Proving Temple's hypothesis for ¹A₁, ³E and ¹E in two electrons on charges 3/2, 3/2, 3/2 and 1/2 (regular tetrahedron, R = 1.5 bohr)

Two electrons move in the continuum around fixed point charges: X(1), X(2), X(3) and X(4) form a regular tetrahedron of edge R, where R = 1.5. In atomic units Ĥ = h₁ + h₂ + 1/r₁₂, with h = −∇²/2 − (3/2)/r_X(1) − (3/2)/r_X(2) − (3/2)/r_X(3) − (1/2)/r_X(4). Energies omit the Coulomb energy among the centres, 3·(3/4)/1.5 + 3·(9/4)/1.5 = 6. The point group is C3v, with X(1) at (0.43, 0.75, −0.12), X(2) at (0.43, −0.75, −0.12), X(3) at (−0.87, 0, −0.12) and X(4) at (0, 0, 1.10). In each of the sectors ¹A₁ (totally symmetric), ³E (transforming like x) and ¹E, the levels are E₀ ≤ E₁ ≤ …, with each multiplet counted once. How much repulsion must a bound on E₁ keep for Temple's inequality to bound E₀?

Bounds are rounded outwards (lower ones and ρ down, upper ones up). Gaps and widths come from the printed numbers, and the gaps are rounded up.

For a normalized ψ of K symmetrized correlated Gaussians, λ = ⟨Ĥ⟩ is an upper bound and r = (Ĥ − λ)ψ is the residual. If λ < ρ ≤ E₁, then (Ĥ − E₀)(Ĥ − ρ) ≥ 0, which gives Temple's E₀ ≥ λ − ‖r‖²/(ρ − λ). Even with half its kinetic energy, h is certified to stay above −5.1. So with T the electrons' kinetic energy and any s > 0, Ĥ + c ≥ (T + s)/2 for c = 10.2 + s/2. Dividing the product by Ĥ + c discounts the residual's short wavelengths, and gives the weighted bound E₀ ≥ λ − μ(ρ + c)/(ρ − λ) for a certified μ ≥ 2⟨r|(T + s)⁻¹|r⟩. Both norms are rounded up far enough to cover the rounding of λ.

The states of h below −0.62 are counted by the eigenvalues above 1 of its Birman–Schwinger kernel. Expanding that in 1540 Sturmians, with a bound on the rest, shows that eigenvalue number 30 is at most 0.947, so there are only 29: 10×a₁ + 9×e + a₂. Gaussian orbitals |i⟩ approximate those, and 2×a₁ + 2×e more, marked °, allow for correlation. Bounds on their residuals prove h ≥ Σ eᵢ|i⟩⟨i| − 0.62(1 − P), where P projects on all 35. These are the main ones used below, with their radius about the centre of charge, their mean inverse distance from each kind of centre (which shows where they sit) and their e:

orbital | √⟨r²⟩ | ⟨1/r_X(1)⟩ | ⟨1/r_X(4)⟩ | e
1a₁ | 1.03 | 1.09 | 0.78 | −3.967
1e | 1.35 | 1.01 | 0.63 | −2.774
2a₁ | 1.61 | 0.67 | 0.97 | −2.195
3a₁ | 2.40 | 0.53 | 0.47 | −1.654
2e | 2.2 | 0.58 | 0.48 | −1.450
3e | 2.5 | 0.48 | 0.50 | −1.304
4e | 3.1 | 0.44 | 0.36 | −1.214
5a₁ | 3.4 | 0.37 | 0.44 | −1.090
5e | 4.4 | 0.32 | 0.29 | −0.804
10e° | 2.8 | 0.82 | 0.52 | −0.299

Without repulsion a configuration has its bare energy, the sum of its e. A state with an electron outside P is only known to lie above −3.967 − 0.62 = −4.587, a ceiling on every bound from these orbitals. Bazley's projection restores part of the repulsion: by Cauchy–Schwarz, 1/r₁₂ is at least the operator that is (Q r₁₂ Q)⁻¹ on a set Q of configurations and 0 elsewhere, so that replacement lowers every level. A bound is set either by an eigenvalue of the matrix inside Q or by something left outside. Q starts from the lowest two configurations. Each later step adds the lowest one outside if that holds the bound down, and otherwise the one that gains most at that step. The first few give a certificate: with their bare energies D on a diagonal and a rounded matrix M ≥ Q r₁₂ Q, completing squares in D + M⁻¹ − x leaves as many negative ones as there are eigenvalues below x. That is done with the exact M⁻¹ and shown rounded, without terms under 0.0005, and rounding M and x can leave it a little below the table's row for the same configurations. The conclusions use each table's last row, and not these short certificates. Each table also shows how far below λ the two bounds on E₀ fall with that ρ, rounded up.

¹A₁ has 12·13/2 (a₁⊗a₁) + 11·12/2 (e⊗e) + 1·2/2 (a₂⊗a₂) = 145 configurations. With K = 128 (82 s), λ = −7.0444347, ‖r‖² = 0.0378, s = 2, c = 11.2 and μ = 2.88×10⁻⁶.

added to Q | its bare energy | ρ set by | ρ | ρ − λ | Temple gap | weighted gap
nothing |  | 1a₁ 2a₁ | −6.162 | 0.8824347 | 0.0429 | 0.0000165
(1a₁)² | −3.967 − 3.967 = −7.934 | 1a₁ 2a₁ | −6.162 | 0.8824347 | 0.0429 | 0.0000165
1a₁ 2a₁ | −3.967 − 2.195 = −6.162 | 1a₁ 3a₁ | −5.621 | 1.4234347 | 0.0266 | 0.0000113
1a₁ 3a₁ | −3.967 − 1.654 = −5.621 | Q's matrix | −5.553 | 1.4914347 | 0.0254 | 0.0000110
1a₁ 5a₁ | −3.967 − 1.090 = −5.057 | (1e)² | −5.548 | 1.4964347 | 0.0253 | 0.0000109
(1e)² | −2.774 − 2.774 = −5.548 | Q's matrix | −5.538 | 1.5064347 | 0.0251 | 0.0000109
1e 3e | −2.774 − 1.304 = −4.078 | Q's matrix | −5.529 | 1.5154347 | 0.0250 | 0.0000108
all 145 |  | Q's matrix | −5.500 | 1.5444347 | 0.0245 | 0.0000107

Dropping the repulsion already gives ρ > λ. For the first three, with x = −5.554:

rows of M | rows of M⁻¹, to four decimals | diagonal of D + M⁻¹ − x
1.332  −0.029  −0.337 | 0.7787  0.0109  0.1096 | −1.6013
−0.029  1.643  0.042 | 0.0109  0.6091  −0.0092 | 0.0011
−0.337  0.042  2.391 | 0.1096  −0.0092  0.4338 | 0.3668

The quadratic form is about −1.601(v₁ − 0.007v₂ − 0.068v₃)² + 0.374(v₃ − 0.022v₂)² + 0.0010v₂². Outside Q nothing is below (1e)² at −5.548, so E₁ ≥ −5.554, against the table's −5.553.

³E has 12·11 (a₁⊗e) + 11·10/2 (e⊗e) + 11·1 (e⊗a₂) = 198 configurations. With K = 128 (82 s), λ = −6.1282011, ‖r‖² = 0.0647, s = 2, c = 11.2 and μ = 1.28×10⁻⁵.

added to Q | its bare energy | ρ set by | ρ | ρ − λ | Temple gap | weighted gap
nothing |  | 1a₁ 2e | −5.417 | 0.7112011 | 0.0910 | 0.0001041
1a₁ 1e | −3.967 − 2.774 = −6.741 | 1a₁ 2e | −5.417 | 0.7112011 | 0.0910 | 0.0001041
1a₁ 2e | −3.967 − 1.450 = −5.417 | 1a₁ 3e | −5.271 | 0.8572011 | 0.0755 | 0.0000886
1a₁ 3e | −3.967 − 1.304 = −5.271 | 1a₁ 4e | −5.181 | 0.9472011 | 0.0684 | 0.0000814
1a₁ 4e | −3.967 − 1.214 = −5.181 | Q's matrix | −4.984 | 1.1442011 | 0.0566 | 0.0000696
1a₁ 5e | −3.967 − 0.804 = −4.771 | Q's matrix | −4.977 | 1.1512011 | 0.0563 | 0.0000692
1a₁ 10e° | −3.967 − 0.299 = −4.266 | Q's matrix | −4.970 | 1.1582011 | 0.0559 | 0.0000689
all 198 |  | Q's matrix | −4.957 | 1.1712011 | 0.0553 | 0.0000683

Dropping the repulsion already gives ρ > λ. For the first three, with x = −4.983:

rows of M | rows of M⁻¹, to four decimals | diagonal of D + M⁻¹ − x
1.807  −0.097  −0.042 | 0.5549  0.0233  0.0091 | −1.2031
−0.097  2.304  0.025 | 0.0233  0.4351  −0.0040 | 0.0011
−0.042  0.025  2.501 | 0.0091  −0.0040  0.4000 | 0.1120

The quadratic form is about −1.203(v₁ − 0.019v₂ − 0.008v₃)² + 0.112(v₃ − 0.034v₂)² + 0.0014v₂². Outside Q nothing is below 1a₁ 4e at −5.181, so E₁ ≥ −5.181.

¹E has 12·11 (a₁⊗e) + 11·12/2 (e⊗e) + 11·1 (e⊗a₂) = 209 configurations. With K = 128 (84 s), λ = −5.838095, ‖r‖² = 0.0744, s = 2, c = 11.2 and μ = 2.58×10⁻⁵.

added to Q | its bare energy | ρ set by | ρ | ρ − λ | Temple gap | weighted gap
nothing |  | (1e)² | −5.548 | 0.290095 | 0.257 | 0.000503
1a₁ 1e | −3.967 − 2.774 = −6.741 | (1e)² | −5.548 | 0.290095 | 0.257 | 0.000503
(1e)² | −2.774 − 2.774 = −5.548 | 1a₁ 2e | −5.417 | 0.421095 | 0.177 | 0.000355
1a₁ 2e | −3.967 − 1.450 = −5.417 | 1a₁ 3e | −5.271 | 0.567095 | 0.132 | 0.000270
1a₁ 3e | −3.967 − 1.304 = −5.271 | 1a₁ 4e | −5.181 | 0.657095 | 0.114 | 0.000237
1a₁ 4e | −3.967 − 1.214 = −5.181 | Q's matrix | −5.040 | 0.798095 | 0.0933 | 0.000200
1e 4e | −2.774 − 1.214 = −3.988 | Q's matrix | −5.036 | 0.802095 | 0.0928 | 0.000199
all 209 |  | Q's matrix | −5.015 | 0.823095 | 0.0904 | 0.000194

Dropping the repulsion already gives ρ > λ. For the first three, with x = −5.041:

rows of M | rows of M⁻¹, to four decimals | diagonal of D + M⁻¹ − x
1.310  −0.225  −0.075 | 0.7843  0.1085  0.0408 | −0.9157
−0.225  1.744  −0.313 | 0.1085  0.6029  0.0866 | 0.0959
−0.075  −0.313  2.272 | 0.0408  0.0866  0.4534 | 0.0774

The quadratic form is about −0.916(v₁ − 0.119v₂ − 0.045v₃)² + 0.109(v₂ + 0.841v₃)² + 0.0023v₃². Outside Q nothing is below 1a₁ 3e at −5.271, so E₁ ≥ −5.271.

Below, E₀ is enclosed by λ and the smallest gap. Separate Ritz calculations bound E₁ from above. The width of E₀'s enclosure is given relative to the ionization energy (the ion's ground energy, from a separate trial function, less this level's upper bound: −3.966 + 7.044 = 3.078 for ¹A₁, −3.966 + 6.128 = 2.162 for ³E, −3.966 + 5.838 = 1.872 for ¹E).

sector | leading configurations of E₀ → E₁ (uncertified) | E₀ | width | E₁ | E₁ − E₀
¹A₁ | (1a₁)² (97%) → 1a₁ 2a₁ (94%) | [−7.0444454, −7.0444347] | 0.00035% | [−5.5, −5.446] | [1.544, 1.599]
³E | 1a₁ 1e (99%) → 1a₁ 2e (92%) | [−6.1282694, −6.1282011] | 0.0032% | [−4.957, −4.938] | [1.171, 1.191]
¹E | 1a₁ 1e (93%) → 1a₁ 2e (62%) | [−5.838289, −5.838095] | 0.010% | [−5.015, −4.998] | [0.823, 0.841]

The second Ritz value of ψ's Gaussians, −5.382 in ¹A₁, −4.850 in ³E and −4.909 in ¹E, is above E₁ and would be a false ρ. The lowest triplet is ³E, as the same methods give ³A₁ ≥ −5.606 and ³A₂ ≥ −4.983.